The ground-state spin of Fe₇V as a sulfide-bridged trigonal prism with both ends capped

Sites 1, 3, 4, 5 are Fe³⁺ (s = 5/2); sites 2, 6, 7 are Fe²⁺ (s = 2); site 8 is V³⁺ (s = 1). H = Σ J Sᵢ·Sⱼ over 15 bonds (model values, cm⁻¹):
J = 300 on 1–3, 1–4, 3–4, 5–8
J = 200 on 1–2, 2–3, 2–4, 5–6, 5–7, 6–8, 7–8
J = 100 on 2–5, 3–6, 4–7, 6–7
Without diagonalizing, which total spin from 0 to 17 has the least energy E(S)? M is the total Sᶻ.

Bounds are rounded outwards (lower ones down, upper ones up) unless marked “about”. Differences and the percentage come from the printed bounds.

Lieb–Mattis fails on the loop 1–2–3–1, with its 3 antiferromagnetic bonds. A best collinear state turns 3, 4, 5, 8 down and frustrates 1–2, 3–4, 5–8, 6–7, for an energy −14075 + 2×4025 = −6025 and |M| = 0.

S(A) sums the spins on the sites A, and a ⊗ b → c gives the sizes of two spins and of their sum. In a coupled state Sᵢ acts as gᵢS(A) (projection theorem), with g = 1 at first. Joining A to B adds the energy K times the product S(A)·S(B), where K = Σ J gᵢgⱼ over the bonds between them:
  Align S(3,4) to 5: g = 1/2, inner bonds 300×6.25 = 1875.
  Align S(6,7) to 4: g = 1/2, inner bonds 100×4 = 400.
  S₁ with S(3,4), 5/2 ⊗ 5 → 5/2: product (8.75 − 8.75 − 30)/2 = −15, K = 2×300×(1/2) = 300, energy −4500; g scales by (8.75 − 15)/8.75 = −5/7 and 12/7.
  S(1,3,4) with S₅, 5/2 ⊗ 5/2 → 5: product (30 − 8.75 − 8.75)/2 = 6.25, K = 0, energy 0; g scales by 1/2 and 1/2.
  S(6,7) with S₈, 4 ⊗ 1 → 3: product (12 − 20 − 2)/2 = −5, K = 2×200×(1/2) = 200, energy −1000; g scales by (20 − 5)/12 = 5/4 and −1/4.
  S₂ with S(6,7,8), 2 ⊗ 3 → 5: product (30 − 6 − 12)/2 = 6, K = 0, energy 0; g scales by (6 + 6)/30 = 2/5 and 3/5.
  S(1,3,4,5) with S(2,6,7,8), 5 ⊗ 5 → 0: product (0 − 30 − 30)/2 = −30, K = 200×(−5/14)×(2/5) + 2×200×(2/5)×(3/7) + 2×100×(3/8)×(3/7) + 100×(2/5)×(1/2) + 2×200×(3/8)×(1/2) + 300×(−3/20)×(1/2) = 2025/14, energy −30375/7.
So min E ≤ 1875 + 400 − 4500 − 1000 − 30375/7 = −52950/7, with S = 0. A matrix-product state certifies E(1) ≤ −7840.7. Any sector with a lower bound above that is out.

Split H − 650M into solvable pieces, whose minima add up to a lower bound. M′ is a piece's own M:
  100 S₃·S₆ − 150M′ is least at 5/2 ⊗ 2 → 1/2: 100×(−7) − 150×(1/2) = −775; likewise S₄·S₇
  −100 S₆·S₇ is least at 2 ⊗ 2 → 4: 100×(−4) = −400
  100 S₅·S(2,8) − 150M′ is least at 5/2 ⊗ 3 → 1/2: 100×(−10) − 150×(1/2) = −1075
  50 S(1,3,4)² is least at spin 1/2: 50×0.75 = 37.5
  100 S(1,2,3,4)² − 500M′ is least at spin 3/2: 100×3.75 − 500×(3/2) = −375
  100 S(5,6,7,8)² − 500M′ is least at spin 3/2: 100×3.75 − 500×(3/2) = −375
Bonds in several pieces get their full J: 200 + 100 = 300 on 1–3, 3–4, 5–8; 200 − 100 = 100 on 6–7 (and bonds equivalent by symmetry). The pieces' fields total 500 on 1; 500 + 150 = 650 on 2…8. The field missing on single spins costs at most 150×(5/2) = 375. Subtract the squares' s(s+1) terms, 6812.5. The sum is −2×775 − 400 − 1075 + 37.5 − 375 − 375 − 375 − 6812.5 = −10925, so at M = S, E(S) ≥ −10925 + 650S. That reaches −7840.7 at S ≈ 4.75, and excludes S ≥ 5.

A moment bound minimizes ⟨H⟩ requiring only ⟨O†O⟩ ≥ 0 for spin polynomials O of a given degree (at degree 3, scalars and vectors on connected sites), and that S² acts as S(S+1) in the moments used. Optimality adds two facts about a sector's lowest state: ⟨[H, Sᵢ·Sⱼ×Sₖ]⟩ = 0, and ⟨[O, [H, O]]⟩ ≥ 0 for O = Σ c Sᵢ·Sⱼ. Certified bounds on E(S) (costs are for S = 1), with a dash where one wasn't run:
S | multiplets | degree 1 (18 moments, <0.1 s) ≥ | degree 2 (244, 0.3 s) ≥ | + optimality (244, 0.8 s) ≥ | + degree 3 (1499, 6 s) ≥ | trial ≤
0 | 1090 | −8669.7 | −7833.4 | −7813.4 | −7742.7 | −7735.2
1 | 3121 | −8980.2 | −7956.6 | −7940.8 | −7863.4 | −7840.7
2 | 4735 | −8989.0 | −7920.0 | −7905.8 | −7835.1 | −7825.2
3 | 5750 | −8837.3 | −7724.2 | – | – | –
4 | 6104 | −8536.0 | −7326.0 | – | – | –
The spins not listed are already excluded.

Degree 1 removes none; degree 2 removes S = 0, 3 and 4; optimality removes none; degree 3 removes S = 2. E(1) is enclosed to 22.7 cm⁻¹ (0.29% of 7840.7). So the ground state has S = 1, and not the collinear 0. The lowest level of another spin lies between −7835.1 + 7840.7 = 5.6 and −7825.2 + 7863.4 = 38.2 cm⁻¹ higher. In H − hM, no higher spin crosses before h = 5.6 cm⁻¹, about 6.0 T at g = 2 (0.9337 cm⁻¹ per tesla).

Uncertified mean ⟨Sᶻᵢ⟩ at M = S = 1 in the last relaxation (trial state in brackets): 1.10 (1.15) on {1}, 1.10 (1.12) on {2}, −0.97 (−1.04) on {3,4}, −1.17 (−1.18) on {5}, 0.98 (0.99) on {6,7}, −0.05 (0.01) on {8}.